Delsarte–Yudin and Cohn–Woo three-point bounds for 20 particles on the sphere S¹⁵ with the Gaussian core exp(−r²)

N = 20 classical particles lie on the unit sphere in ℝ¹⁶, and r is the chord between two. The energy E sums exp(−r²) over all 190 pairs, and E₀ is its minimum.

Bounds are rounded outwards (lower ones down, upper ones up). The percentages that pairs and triples leave or close come from the printed bounds.

With t = x·y = 1 − r²/2, a pair has f(t) = exp(2t − 2). The zonal polynomials of S¹⁵ are P₁ = t, P₂ = (16t² − 1)/15, P₃ = (6t³ − t)/5, P₄ = (120t⁴ − 36t² + 1)/85, … By the addition theorem, each structure factor S_k = 1 + (1/10) Σ_pairs P_k(t) is a sum of squares. For h = Σ c_k P_k,
E = 200 c₀ − 10 h(1) + Σ_pairs (f − h) + 10 Σ_(k≥1) c_k S_k,
so E₀ ≥ 200 c₀ − 10 h(1) if h ≤ f and c₁, c₂, … ≥ 0.

Where should h touch f? The uniform moments are ⟨t^j⟩ = 0, 1/16, 0, … If S₁ to S_m vanished, a particle's 19 partners would have Σ t^j = 20⟨t^j⟩ − 1 = −1, 1/4, −1, … up to j = m. Rule m, the Gauss or Radau quadrature for these sums, puts w partners at each root t of a polynomial. As f's derivatives are nonnegative, its Hermite interpolant there is an h ≤ f. Each has c_k ≥ 0, and proves E₀ ≥ 10 Σ w f. The last column is the rule's own 1 + Σ w P_(m+1)(t), which no real configuration can make negative. All entries are calculated from the unrounded t and w.
m | polynomial | t (w) | f(t) | lower bound | S_(m+1)
1 | 19t + 1 | −1/19 (19) | 0.1218 | 23.144 | −0.21
2 | (t + 1)(24t + 1) | −1 (0.22), −1/24 (18.78) | 0.01832, 0.1245 | 23.426 | 0.94
At m = 3, 4t² + 20t + 1 has a root outside (−1, 1). Rule 2 has S₄ = 1.4, S₅ = 0.74, S₆ = 1.2, S₇ = 0.80, S₈ = 1.2, and nothing negative up to k = 14, so by duality those degrees add nothing.

For an explicit h of degree 2, round the nodes to −1, −0.05, −0.05 (doubled where h is tangent). Calculated unrounded and shown to 5 decimals, f's divided differences are
order 0: 0.01832, 0.12246, 0.12246
order 1: 0.10962, 0.24491
order 2: 0.14241
h = 0.01832 + 0.10962(t + 1) + 0.14241(t + 1)(t + 0.05)
= 0.13506 + 0.25915t + 0.14241t²
= 0.14396 + 0.25915 P₁ + 0.13351 P₂.
Here f − h = (t + 1)(t + 0.05)² f⁽³⁾(ξ)/6 ≥ 0, h(1) = 0.53662 and E₀ ≥ 23.42.

Could real particles follow rule 2? Call its shells A, B. The polynomials ℓ_a = Σ ℓ_ak P_k that are 1 on shell a and 0 on the others are −0.0435 − 1.0435 P₁, 1.0435 + 1.0435 P₁. Sums of their products would be uniform averages, so a pair in shell c, at t, would carry 20 Σ ℓ_ak ℓ_bk P_k(t)/n_k − ℓ_a(1)δ_bc − ℓ_b(1)δ_ac triangles with the other sides a and b, where n_k = 1, 16 counts harmonics. The table uses the unrounded t and ℓ.
ab on c | Gram determinant | count
AA on A | −4 | 0.851
AB on A | −1.085 | −1.633
BB on A | −0.007 | 20.416
AA on B | −1.085 | −0.019
AB on B | −0.007 | 0.236
BB on B | 0.995 | 17.546
The count is negative for AB on A and AA on B. The count is positive, although a negative determinant forbids the triangle, for AA on A, BB on A and AB on B.

For three distinct particles x, y, z let u = x·y, v = x·z, p = y·z − uv and q = (1 − u²)(1 − v²). The zonal polynomials of the azimuths about x become Q₀ = 1, Q₁ = p, Q₂ = (15p² − q)/14, Q₃ = (17p³ − 3pq)/14, Q₄ = (323p⁴ − 102p²q + 3q²)/224, Q₅ = (399p⁵ − 190p³q + 15pq²)/224, … Averaged over triples, M_k[i, j] = 18⟨u^i v^j Q_k⟩ + ⟨u^(i+j) (1 − u²)^k⟩ is positive semidefinite, by the same addition theorem, and the Gram determinant requires q ≥ p². A semidefinite program adds this up to total degree D, and interval arithmetic verifies its bound.
D | moments | nearest shells t (w) with w > 0.06, uncertified | lower bound | seconds
4 | 10 | −1 (0.2), −0.04 (18.8) | 23.447 | 0.09
6 | 22 | −0.88 (0.3), −0.05 (14), −0.0006 (4.7) | 23.477 | 0.3
8 | 40 | −1 (0.1), −0.95 (0.1), −0.14 (4.6), −0.01 (14.2) | 23.5132 | 0.3
10 | 66 | −1 (0.2), −0.11 (7.3), 3×10⁻⁵ (11.5) | 23.5136 | 0.8
12 | 101 | −1 (0.2), −0.11 (7.3), 0 (11.6) | no gain | 2.2
14 | 146 | −1 (0.2), −0.11 (7.3), 0 (11.6) | no gain | 3.0

The best of 1000 numerical descents has, numerically, the same distances around every particle. Its pairs lie at t = −1/4 (×40), 0 (×150), where f = 0.08208, 0.1353. Its verified energy gives 23.5136 ≤ E₀ ≤ 23.5837. Random positions average 29.113, so the correlation energy (the amount that the upper bound saves) is 5.529. Pairs alone leave 2.9% of the correlation energy. Triples close 13.3% of that at D = 4, 32.3% at D = 6, 55.3% at D = 8, 55.5% at D = 10, 55.5% at D = 12 and 55.5% at D = 14, leaving 1.3%.

At D = 8 the gain over pairs (uncertified) falls to 21% without M₁ and 11% without M₂. It stays above 95% without any one of q ≥ p², M₀, M₃ and M₄. At D = 12, S₁ to S₄ are 0, 0.022, 0.97, 1.4 in the relaxed optimum (where 0 means under 10⁻⁴) and 0, 0, 1.1, 1.1 in the trial. On the trial, the certificate's slack comes from M₂ (79%), pairs off the contacts (17%) and smaller terms (4%).